Is there a gap in a qubit chain with the move 001 ↔ 100?

Each site of an infinite chain has the states |0⟩, |1⟩, and H = Σhᵢ, where hᵢ acts on 3 consecutive sites as P₁ + 2P₂, with orthogonal projectors on
P₁: |001⟩ − 3|100⟩
P₂: the span of |010⟩, |101⟩, |110⟩
Bound Δ, the infimum of the positive spectrum over all finite defects and domain walls between zero-energy states.

All bounds are rounded outwards (lower ones down, upper ones up). The percentage width comes from the printed bounds, as does the percentage after “at least”, which is rounded down.

The moves conserve the count N(1). Up to period 3, the repeating patterns on which no term acts are 0 and 1.

Upper bounds. H maps a finite defect in such patterns only to other shapes and positions of it, and any positive level among these is at least Δ (z is the Bloch phase per step, tried at ±1). A search of hundreds of defects for low levels gave these examples:
- …000 1 000… only hops, in steps of 2. On it 10H = 30 − 3z − 3z⁻¹. At z = 1 this is 12/5.
- …000 111… reaches more than 1000 shapes. Keeping 3, 10, 40, 200, 1000 of them, always adding the narrowest neighbour (widths up to 4, 7, 10, 13, 17), and minimizing ⟨H²⟩/⟨H⟩, which ignores zero modes, gives Δ ≤ 0.0829, 0.069701, 0.0696939, 0.0696939, 0.0696939.

On 4 sites, h₁+h₂ splits the strings on which it acts into connected classes:
0001 0100: [[1,−3], [−3,29]]/10, characteristic polynomial 5x² − 15x + 1, eigenvalues (15 − √205)/10, (15 + √205)/10
0010 1000: [[21,−3], [−3,9]]/10, characteristic polynomial 5x² − 15x + 9, eigenvalues (15 − 3√5)/10, (15 + 3√5)/10
0011 1001 1100: [[1,−3,0], [−3,10,−3], [0,−3,29]]/10, characteristic polynomial 100x³ − 400x² + 311x − 2, eigenvalues 0.00648, 1.05, 2.95
0101 (and 2 more with this spectrum): 4
0110 (and 2 more with this spectrum): 2

On 5 sites, h₁+h₂+h₃ has these classes:
00001 00100 10000: [[1,−3,0], [−3,30,−3], [0,−3,9]]/10, characteristic polynomial 100x³ − 400x² + 291x − 18, eigenvalues 0.0681, 0.860, 3.07
00010 01000: [[21,−3], [−3,29]]/10, eigenvalues 2, 3
00011 01001 01100: [[1,−3,0], [−3,30,−3], [0,−3,29]]/10, characteristic polynomial 100x³ − 600x² + 911x − 60, eigenvalues 0.0690, 2.66, 3.27
00101 10001 10100: [[41,−3,0], [−3,10,−3], [0,−3,49]]/10, characteristic polynomial 100x³ − 1000x² + 2891x − 1928, eigenvalues 0.949, 4.13, 4.92
00110 10010 11000: [[21,−3,0], [−3,30,−3], [0,−3,29]]/10, eigenvalues 2, 27/10, 33/10
00111 10011 11001 11100: [[1,−3,0,0], [−3,10,−3,0], [0,−3,30,−3], [0,0,−3,29]]/10, characteristic polynomial 50x⁴ − 350x³ + 751x² − 463x + 3, eigenvalues 0.00655, 1.05, 2.67, 3.28
01010 (and 2 more with this spectrum): 6
01011 (and 4 more with this spectrum): 4
01110 (and 2 more with this spectrum): 2

A short certificate, checked exactly, is M = 0.028{h₁,h₂} + 0.723{h₂,h₃} + 0.249{h₃,h₄} + 0.12{h₁,h₃} + 0.88{h₂,h₄} + {h₁,h₄} + ΣᵢΣ_P aᵢ(P) g(P) Pᵢ ≥ 0, where h = Σg(P) P:
projector | g | a₁, a₂, a₃, a₄ | g − Σa
P₁ | 1 | 0.01, 0.058, 0.64, 0.274 | 0.018
P₂ | 2 | 0.096, 1.459, 0.426, 0.001 | 0.018
The anticommutators have total weight 1 at each distance up to 3, as in H², and farther terms commute and have products ≥ 0. So the translates of M add up to at most H² − 0.018H, and Δ ≥ 0.018.

Lower bounds. Let εₘ be the least nonzero level of m consecutive terms with open ends. Terms more than 2 apart commute, so their products are ≥ 0, and ‖h‖ ≤ 2. Squaring the block and adding its translates, as Knabe did, then gives Δ ≥ (mεₘ − 2² × 2)/(m − 2), which no length below makes positive. More flexibly, a semidefinite program makes Σᵢⱼhᵢhⱼ/(m − |i − j|) − γΣhᵢ/m + Y⊗1 − 1⊗Y ≥ 0 on the block, where Y acts on the excited states of m − 1 terms, within each class of strings that they connect. Over all translates Y cancels and only distant products are missing, so H² ≥ γH and Δ ≥ γ.
m | largest matrix | εₘ ≥ | in the class of | unknowns in Y | γ | seconds
3 | 4 | 0.00654 | 00111 | 18 | 0.0684 | 0.08
4 | 6 | 0.00654 | 001111 | 48 | 0.06931 | 0.1
5 | 10 | 0.00654 | 0011111 | 125 | 0.069677 | 0.3
6 | 15 | 0.00654 | 00111111 | 328 | 0.0696899 | 0.6
7 | 21 | 0.00654 | 001111111 | – | not run | 0.1
8 | 35 | 0.00654 | 0011111111 | – | not run | 0.2
9 | 56 | 0.00654 | 00111111111 | – | not run | 0.3

What mattered at m = 6. Each version of that inequality is limited by a worst block state (uncertified), whose products at distance 0, 1, … add up to about the best γ, in units of its energy. With Y = 0 it has 35, 64, 1, ≈0, ≈0, ≈0% of its energy on successive terms, whereas Y forces equal shares.
version | % of its energy in the leading parts of h | products by distance | γ
Y = 0 | P₁: 70, P₂: 30 | 1.303, −1.598, 0.057, ≈0, ≈0, ≈0 | none
no products beyond distance 2 | P₁: 70, P₂: 30 | 1.2962, −1.2270, −0.0007 | 0.0685
full | P₁: 70, P₂: 30 | 1.2959, −1.2262, −0.0011, 0.0008, 0.0003, ≈0 | 0.0696899

So 0.0696899 ≤ Δ ≤ 0.0696939, a width of 0.0057% of the upper bound. The level ε₉ ≤ 0.00655, with 33, 66, 1, ≈0, ≈0, ≈0, ≈0, ≈0, ≈0% of its energy on successive terms, lies at least 90% below Δ: the ends put it inside the bulk gap.